Kerr modes with frequency doubling on an infinite decorated chain of three sites per cell

The a are boson annihilation operators, with no limit on the numbers n = a†a. H is the sum of h over all shifts of the site numbers by multiples of 3. Enclose the ground-state energy per cell, e₀, for
  (a) h = a₁†²a₁² + a₂†²a₂² + 3a₃†²a₃² − (2a₃†²a₁ + 2a₃†²a₂ + 2a₅†²a₂ + 2a₄†²a₃ + h.c.)
  (b) h = 6a₁†a₁ + 6a₂†a₂ + 2a₁†²a₁² + 2a₂†²a₂² + 2a₃†²a₃² − (6a₃†²a₁ + 3a₃†²a₂ + 2a₅†²a₂ + 3a₄†²a₃ + h.c.)
  (c) h = −4a₁†a₁ − 4a₂†a₂ + a₃†a₃ + a₁†²a₁² + 2a₂†²a₂² + 2a₃†²a₃² − (6a₃†²a₁ + 4a₃†²a₂ + 4a₅†²a₂ + a₄†²a₃ + h.c.)
  (d) h = −4a₂†a₂ + 2a₁†²a₁² + 3a₂†²a₂² + 2a₃†²a₃² − (2a₃†²a₁ + 2a₃†²a₂ + 6a₅†²a₂ + 2a₄†²a₃ + h.c.)

Bounds are rounded outwards (lower ones down, upper ones up). Percentages come from the rounded numbers as printed.

(a) With |A|² = A†A, put each term that changes the n's into a square:
  |2a₁ − a₃²|² = 4a₁†a₁ + a₃†²a₃² − (2a₃†²a₁ + h.c.)
  (1/6)|4a₂ − 3a₃²|² = (8/3)a₂†a₂ + (3/2)a₃†²a₃² − (2a₃†²a₂ + h.c.)
  (2/3)|3a₂ − a₅²|² = 6a₂†a₂ + (2/3)a₅†²a₅² − (2a₅†²a₂ + h.c.)
  (2/3)|3a₃ − a₄²|² = 6a₃†a₃ + (2/3)a₄†²a₄² − (2a₄†²a₃ + h.c.)
Since a†²a² = n(n − 1), what is left, up to shifts, is a function of each whole number n:
  (1/3)n₁(n₁ − 1) − 4n₁ ≥ −14, at n₁ = 6
  (1/3)n₂(n₂ − 1) − (26/3)n₂ ≥ −182/3, at n₂ = 13
  (1/2)n₃(n₃ − 1) − 6n₃ ≥ −21, at n₃ = 6
The squares are nonnegative, so adding all this gives e₀ ≥ −287/3 ≥ −95.6667.

For an upper bound, take coherent states with α = (2.6, 3.4, 2.2) in every cell, which replace each a and a† by its α. Then ⟨h⟩ = 45.6976 + 133.6336 + 3·23.4256 − 4·12.584 − 4·16.456 − 4·39.304 − 4·14.872 = −83.256.

Hence −95.6667 ≤ e₀ ≤ −83.256, a gap of 15% of the trial energy's depth below the vacuum (at 0).

(b) Take
  |6a₁ − a₃²|² = 36a₁†a₁ + a₃†²a₃² − (6a₃†²a₁ + h.c.)
  (1/2)|6a₂ − a₃²|² = 18a₂†a₂ + (1/2)a₃†²a₃² − (3a₃†²a₂ + h.c.)
  (2/3)|3a₂ − a₅²|² = 6a₂†a₂ + (2/3)a₅†²a₅² − (2a₅†²a₂ + h.c.)
  (3/4)|4a₃ − a₄²|² = 12a₃†a₃ + (3/4)a₄†²a₄² − (3a₄†²a₃ + h.c.)
What is left, up to shifts, is
  (5/4)n₁(n₁ − 1) − 30n₁ ≥ −195, at n₁ = 12
  (4/3)n₂(n₂ − 1) − 18n₂ ≥ −70, at n₂ = 7
  (1/2)n₃(n₃ − 1) − 12n₃ ≥ −78, at n₃ = 12
So e₀ ≥ −343.

For an upper bound, take coherent states with α = (3.5, 2.5, 4) in every cell. Then ⟨h⟩ = 6·12.25 + 6·6.25 + 2·150.0625 + 2·39.0625 + 2·256 − 12·56 − 6·40 − 4·15.625 − 6·49 = −267.25.

Hence −343 ≤ e₀ ≤ −267.25, a gap of 28% of the trial energy's depth below the vacuum (at 0).

(c) Take
  |6a₁ − a₃²|² = 36a₁†a₁ + a₃†²a₃² − (6a₃†²a₁ + h.c.)
  (2/3)|6a₂ − a₃²|² = 24a₂†a₂ + (2/3)a₃†²a₃² − (4a₃†²a₂ + h.c.)
  |4a₂ − a₅²|² = 16a₂†a₂ + a₅†²a₅² − (4a₅†²a₂ + h.c.)
  (1/6)|6a₃ − a₄²|² = 6a₃†a₃ + (1/6)a₄†²a₄² − (a₄†²a₃ + h.c.)
What is left, up to shifts, is
  (5/6)n₁(n₁ − 1) − 40n₁ ≥ −500, at n₁ = 24
  n₂(n₂ − 1) − 44n₂ ≥ −506, at n₂ = 22
  (1/3)n₃(n₃ − 1) − 5n₃ ≥ −64/3, at n₃ = 8
So e₀ ≥ −3082/3 ≥ −1027.3334.

For an upper bound, take coherent states with α = (5, 4.5, 5) in every cell. Then ⟨h⟩ = −4·25 − 4·20.25 + 25 + 625 + 2·410.0625 + 2·625 − 12·125 − 8·112.5 − 8·91.125 − 2·125 = −839.875.

Hence −1027.3334 ≤ e₀ ≤ −839.875, a gap of 22% of the trial energy's depth below the vacuum (at 0).

(d) Take
  (2/3)|3a₁ − a₃²|² = 6a₁†a₁ + (2/3)a₃†²a₃² − (2a₃†²a₁ + h.c.)
  |2a₂ − a₃²|² = 4a₂†a₂ + a₃†²a₃² − (2a₃†²a₂ + h.c.)
  2|3a₂ − a₅²|² = 18a₂†a₂ + 2a₅†²a₅² − (6a₅†²a₂ + h.c.)
  (1/3)|3a₃ − 2a₄²|² = 3a₃†a₃ + (4/3)a₄†²a₄² − (2a₄†²a₃ + h.c.)
What is left, up to shifts, is
  (2/3)n₁(n₁ − 1) − 6n₁ ≥ −50/3, at n₁ = 5
  n₂(n₂ − 1) − 26n₂ ≥ −182, at n₂ = 13
  (1/3)n₃(n₃ − 1) − 3n₃ ≥ −25/3, at n₃ = 5
So e₀ ≥ −207.

For an upper bound, take coherent states with α = (2, 3.5, 2.5) in every cell. Then ⟨h⟩ = −4·12.25 + 2·16 + 3·150.0625 + 2·39.0625 − 4·12.5 − 4·21.875 − 12·42.875 − 4·10 = −180.6875.

Hence −207 ≤ e₀ ≤ −180.6875, a gap of 15% of the trial energy's depth below the vacuum (at 0).